A lower bound from overlapping impurity models for dodecahexaene in the Hubbard model

The molecule is C₁₂H₁₄, with the SMILES C=CC=CC=CC=CC=CC=C. Its 12 carbons, numbered in that order, have one π orbital each, and the 11 bonds are 1–2–…–12. The Hamiltonian is H = −t Σ hᵢⱼ + U Σ nᵢ↑nᵢ↓, where hᵢⱼ = Σσ (c†ᵢσ cⱼσ + h.c.) hops along a bond. Here t = 1 and U = 2, so energies are in units of t.

We bound E₀, the lowest energy of this finite lattice model with 12 π electrons, by writing H as small impurity models plus free electrons.

Bounds are rounded outwards (lower ones down, upper ones up). Gaps and their percentages come from the printed numbers.

The Hückel levels are ±1.942, ±1.771, ±1.497, ±1.136, ±0.709 and ±0.241, so 12 free electrons close a shell below a gap of 0.482. The best determinant found, which breaks spin symmetry with |n↑ − n↓| up to 0.54, gives −8.735 and a Lanczos vector of spin 0 over 853,776 determinants gives E₀ ≤ −9.593. The difference, 0.858, serves as the correlation energy.

Let P be the spin-summed density matrix of free electrons at a temperature τ. For τ = 0.5, the best of seven tried for single atoms, the chemical potential is 0.00 and the occupations, each rounded from its full value, are 1.96, 1.94, 1.90, 1.81, 1.61, 1.24, 0.76, 0.39, 0.19, 0.10, 0.06 and 0.04. In P, atom i is tied to just one other orbital, its bath fᵢ ∝ Σ Pᵢⱼcⱼ over j ≠ i. Since 2n↑n↓ = (n − 1)² + (n − 1), we take from H, for each atom, the two-orbital piece (nᵢ − 1)² − vΣσ(c†ᵢσfᵢσ + h.c.), with fᵢ normalized. What remains has no interaction, and the lowest energies of all the parts add up to a lower bound, although the fᵢ overlap. A piece's lowest energy is 0.5 − √(0.25 + 4v²). Below, fᵢ is row i of 100P, rounded and without its smallest entries, for the first of the equivalent atoms; v is tuned; and the slack is the piece's mean in the symmetry-averaged trial state less its bound.

atoms | fᵢ ∝ | v | energy ≥ | slack
1, 12 | 65c₂ − 12c₄ + 3c₆ | 0.32 | −0.3122 | 0.058
2, 11 | 65c₁ + 54c₃ − 9c₅ | 0.62 | −0.8371 | 0.052
3, 10 | 56c₄ + 54c₂ − 10c₆ | 0.39 | −0.4265 | 0.100
4, 9 | 56c₃ + 56c₅ − 12c₁ − 9c₇ | 0.5 | −0.6181 | 0.072
5, 8 | 56c₄ + 56c₆ − 9c₂ − 9c₈ | 0.45 | −0.5296 | 0.094
6, 7 | 56c₅ + 56c₇ − 10c₃ − 9c₉ + 3c₁ | 0.48 | −0.5825 | 0.081

The 12 pieces add up to at least −6.612. H's one-body matrix less theirs has eigenvalues e = ±0.835, ±0.651, ±0.395, ±0.167, ±0.020 and ±0.0005, and the remainder is Σ e(n − 1) over those orbitals. With 12 electrons Σ e(n − 1) is at least −4.138, so E₀ ≥ −4.138 − 6.612 = −10.75. The 12 pieces' slacks add up to 0.914, which is 79% of the 1.157 between this and the upper bound. The pieces take so much hopping that the gap at the Fermi level shrinks from 0.482 to almost nothing in the remainder.

With P unrounded, τ sets how far the baths reach. A piece can also be a bond with its baths (orthogonalized to it and each other), any one-body terms and tuned shares of U. Each bound is found and verified in about 0.1 s for atoms and 0.8 s for bonds, and gaps are shares of the correlation energy.

τ | neighbours' share of Σ Pᵢⱼ², i ≠ j | E₀ ≥ from 12 atoms | gap | E₀ ≥ from 11 bonds | gap
0.1 | 86% | −11.508 | 223% | −10.192 | 70%
0.2 | 91% | −11.093 | 175% | −10.221 | 73%
0.3 | 94% | −10.874 | 149% | −10.149 | 65%
0.5 | 98% | −10.751 | 135% | −9.979 | 45%
0.7 | 99% | −10.798 | 140% | −9.926 | 39%
1 | 99.6% | −10.913 | 154% | −9.982 | 45%
2 | >99.9% | −11.081 | 173% | −10.076 | 56%

At τ = 0.7, the 10 connected triples with their baths (up to six orbitals, 19 s) give E₀ ≥ −9.752, a gap of 19%. Without baths, the bounds and gaps are −14.593 (583%) for atoms, −12.875 (383%) for bonds, −10.766 (137%) for triples and −10.043 (52%) for connected sets of four. At best, −9.752 ≤ E₀ ≤ −9.593. At other U, the best of those temperatures give:

U | best determinant | E₀ ≤ | τ | E₀ ≥ from atoms | gap | τ | E₀ ≥ from bonds | gap
0.5 | −13.092 | −13.154 | 0.2 | −13.376 | 358% | 0.1 | −13.212 | 94%
1 | −11.592 | −11.840 | 0.3 | −12.399 | 225% | 0.1 | −12.008 | 68%
4 | −5.187 | −6.526 | 2 | −8.140 | 121% | 1 | −6.916 | 29%
8 | −2.710 | −3.728 | 2 | −5.098 | 135% | 2 | −4.003 | 27%